Seven quantum particles joined as a network of 11 bonds: bounds from springs

Seven distinguishable particles of mass 1, except that numbers 3 and 4 have mass 4, move in the two-dimensional continuum at zero total momentum. They are bonded along 13, 14, 16, 23, 24, 26, 27, 34, 35, 45, 56, and H = Σpᵢ²/2mᵢ + Σ_bonds v(r), with ħ = 1. Bound the ground-state energy E for v = −1/r and v = r⁴.

Bounds are rounded outwards (lower ones down, upper ones up), and the constants in their formulas in the safe direction. Percentages come from the printed numbers.

If the kinetic energy is at least Σap², with each p conjugate to its bond, then E is at least the sum of the lowest levels e(a) of ap² + v. The naive split divides each particle's 1/2m equally among its bonds. Any springs kr²/2 on the bonds give a split that wastes nothing: if their ground state has ⟨r²⟩ = D on a bond, then a = kD²/2 and p = Σₗ⟨rₗ·r⟩pₗ/⟨r²⟩ (optimized Hall–Post). In the tables D, a and e are rounded down in turn, and sums count each bond of a row. For k = 1 the normal modes' z = ω² solve (4z − 5)(z − 3)(4z⁴ − 47z³ + 183z² − 267z + 117) = 0, and are 0.768, 1.25, 1.90, 3, 3.80, 5.29, so Σω = ΣD ≈ 9.35.
bonds | naive a | D | a
13, 14, 35, 45 | 1/6 + 1/32 = 19/96 | 0.76508 | 0.29267
16, 56 | 1/6 + 1/6 = 1/3 | 1.03747 | 0.53817
23, 24 | 1/8 + 1/32 = 5/32 | 0.73151 | 0.26755
26 | 1/8 + 1/6 = 7/24 | 1.01319 | 0.51327
27 | 1/8 + 1/2 = 5/8 | 1.29321 | 0.83619
34 | 1/32 + 1/32 = 1/16 | 0.44721 | 0.09999

For v = −1/r, scaling gives e(a) = −1/a. The best springs obey k ∝ 1/D^(3/2), solved by iteration (0.06 s) and rounded.
bond | naive e | e at k = 1 | tuned k | D | a | e
13 (×4) | −5.053 | −3.417 | 0.23 | 1.6177 | 0.3009 | −3.324
16 (×2) | −3.000 | −1.859 | 0.089 | 3.0594 | 0.4165 | −2.401
23 (×2) | −6.400 | −3.738 | 0.24 | 1.5755 | 0.2978 | −3.358
26 | −3.429 | −1.949 | 0.09 | 3.0292 | 0.4129 | −2.422
27 | −1.600 | −1.196 | 0.02 | 8.2577 | 0.6818 | −1.467
34 | −16.000 | −10.002 | 1 | 0.6085 | 0.1851 | −5.403
Summing over bonds gives E ≥ −60.041 (naive), −38.009 (k = 1) and −34.106 (tuned k). Parabolas α + 19.8 kr²/2 that touch v lie above it, so envelope theory gives Σα + Σω ≤ −25.590 + 3.836 × √19.8, and E ≤ −8.520. A Gaussian with variances sD has ⟨H⟩ ≤ 0.95889/s − 10.134/√s, so E ≤ −26.775 at s = 0.0358. Write it as exp(−ρ²/4s). Any function of this hyperradius ρ sees at most −0.31963∇² − 32.856/ρ in 12 dimensions, the operator that reproduces those terms, so E ≤ −27.912.
Thus −34.106 ≤ E ≤ −27.912. Relative to the best upper bound, the three splits fall short by 115%, 36% and 22%, and the envelope misses by 69%. Tuning the springs closes 39% of the gap left at k = 1.

For v = r⁴, scaling gives e(a) ≥ 2.34482 a^(2/3). The best springs obey k ∝ D, solved by iteration (0.06 s) and rounded.
bond | naive e | e at k = 1 | tuned k | D | a | e
13 (×4) | 0.796 | 1.0336 | 0.69 | 0.91283 | 0.28747 | 1.0213
16 (×2) | 1.127 | 1.5513 | 0.87 | 1.14643 | 0.57172 | 1.6152
23 (×2) | 0.680 | 0.9735 | 0.67 | 0.87396 | 0.25587 | 0.9450
26 | 1.031 | 1.5031 | 0.86 | 1.11967 | 0.53907 | 1.5531
27 | 1.714 | 2.0811 | 1 | 1.31025 | 0.85837 | 2.1178
34 | 0.369 | 0.5051 | 0.44 | 0.58420 | 0.07508 | 0.4173
Summing over bonds gives E ≥ 9.912 (naive), 13.2733 (k = 1) and 13.2938 (tuned k). Parabolas α + 3.02 kr²/2 that touch v lie below it, so envelope theory gives Σα + Σω ≥ −3.563 + 8.215 × √3.02, and E ≥ 10.713. A Gaussian with variances sD has ⟨H⟩ ≤ 2.0539/s + 86.409 s², so E ≤ 13.501 at s = 0.228. Functions of its hyperradius see at most −0.68464∇² + 0.51434 ρ⁴ in 12 dimensions, so E ≤ 13.438.
Thus 13.2938 ≤ E ≤ 13.438. Relative to the best upper bound, the three splits fall short by 26%, 1.2% and 1.1%, and the envelope misses by 20%. Tuning the springs closes 12% of the gap left at k = 1.